Spin-polarized electrons in the n = 0 Landau level at ν = 1/2 with Rytova–Keldysh repulsion: bounds in the thermodynamic limit

Spin-polarized electrons are restricted to the n = 0 Landau level of the infinite plane, at filling ν = 1/2. In units of the magnetic length ℓ and e²/ℓ, the potential's Fourier transform is 2πf(q)/q with f = 1/(1 + 5 q), the level's form factor is F(q) exp(−q²/4) with F = 1, and a uniform background cancels the q = 0 term. Bound e, the least energy per particle of a translation-invariant state.

Bounds are rounded outwards (lower ones down, upper ones up). Gaps come from the printed numbers.

A full level has the exchange energy −X, with X = ½∫ f F² exp(−q²/2) dq ≈ 0.18719 (rounded up), and uniform Hartree–Fock has e₀ = −νX ≈ −0.0936. Fourier components b_G of the local filling add Σ b_G² U(G)/(2ν), where U is the direct minus the exchange potential. These periodic states (the crystals are triangular), averaged over translations, bound e from above. Each shows its first shells with |b_G| > 0.002, with U at the unrounded G, and r collects the other shells and the rounding.
Stripes of wave number 1.45, G ≈ 1.45, 4.35, 7.25: e₀ + 1·[2·0.318²·(−0.278) + 2·0.106²·(−0.168) + 2·0.064²·(−0.115) + r] ≤ −0.155, with r ≈ −0.0005.
Electron crystal, G ≈ 1.90, 3.30, 5.04: e₀ + 1·[6·0.199²·(−0.268) + 6·0.043²·(−0.202) + 12·0.005²·(−0.151) + r] ≤ −0.1597, with r ≈ −0.0002.
Two-electron bubbles, G ≈ 1.35, 2.33, 2.69: e₀ + 1·[6·0.173²·(−0.276) + 6·0.045²·(−0.247) + 6·0.068²·(−0.229) + r] ≤ −0.1583, with r ≈ −0.0058.
Three-electron bubbles, G ≈ 1.10, 1.90, 2.20: e₀ + 1·[6·0.169²·(−0.255) + 6·0.053²·(−0.268) + 6·0.066²·(−0.254) + r] ≤ −0.154, with r ≈ −0.006.

The pair projector on relative angular momentum m has the Fourier transform 4π L_m(q²) exp(−q²/2), with Laguerre's L_m. A positive-definite interaction costs at least its Hartree energy less its self-energy, which for that projector is ν − (−1)^m per particle. Pairs with even m don't occur, so their energies can be changed freely, and the others can be lowered. So add any pair energies w_m with w_m ≤ 0 for odd m and P(q) = f F² + 2q Σ w_m L_m(q²) ≥ 0 for q ≥ 0. Then e ≥ −X − (1/2) Σ_even w_m + (3/2) Σ_odd w_m.
With w₀, …, w₂ = −0.025, 0, 0.003, Σ w_m L_m(x) = −0.022 − 0.006 x + 0.003 x²/2!, at x = q². An exact root count shows P ≥ 0, with a local minimum of 0.0028 at q ≈ 1.97. So e ≥ −0.18719 + (−1/2)·(−0.022) + (3/2)·0 ≥ −0.1762.

The table gives the best such bound, with w_m to six places, as more m are used, so its rows are separate certificates that can beat the more coarsely rounded working above. It also describes the dual optimum (uncertified): the rings where P = 0, which carry all its structure factor, and its pairs per particle in each channel, which would be 1 without correlations.
m ≤ | e ≥ | gap | first rings, q | pairs, m = 1, 3, … | time
0 | −0.1872 | 42% | – | – | 0.1 s
2 | −0.1759 | 25% | 2.00 | 3×10⁻⁸ | 0.1 s
4 | −0.1759 | 25% | 2.00 | 2×10⁻⁶, 2.67 | 0.2 s
6 | −0.1759 | 25% | 2.00 | 2×10⁻⁶, 2.67, 1.07 | 0.2 s
8 | −0.1751 | 23% | 1.89, 2.44, 4.93 | 0.08, 2.32, 0.83, 0 | 0.2 s
12 | −0.1751 | 23% | 1.88, 2.42, 4.82 | 0.08, 2.31, 0.81, 0 | 0.3 s
20 | −0.1751 | 23% | 1.87, 2.41, 4.81 | 0.08, 2.31, 0.81, 0 | 0.4 s
32 | −0.1750 | 23% | 1.86, 2.37, 4.79 | 0.09, 2.32, 0.76, 0.02 | 0.7 s
So −0.1750 ≤ e ≤ −0.1597, with the lower bound from the row m ≤ 32, whose own certificate isn't printed. Gaps are shares of e₀ − (−0.1597) = 0.0661, and include the trial state's error.

Other fillings, with m ≤ 20:
ν | e ≥ | e ≤ | best state tried
1/6 | −0.1430 | −0.1377 | electron crystal
1/4 | −0.1560 | −0.1476 | electron crystal
1/3 | −0.1647 | −0.1531 | electron crystal
2/5 | −0.1696 | −0.1561 | electron crystal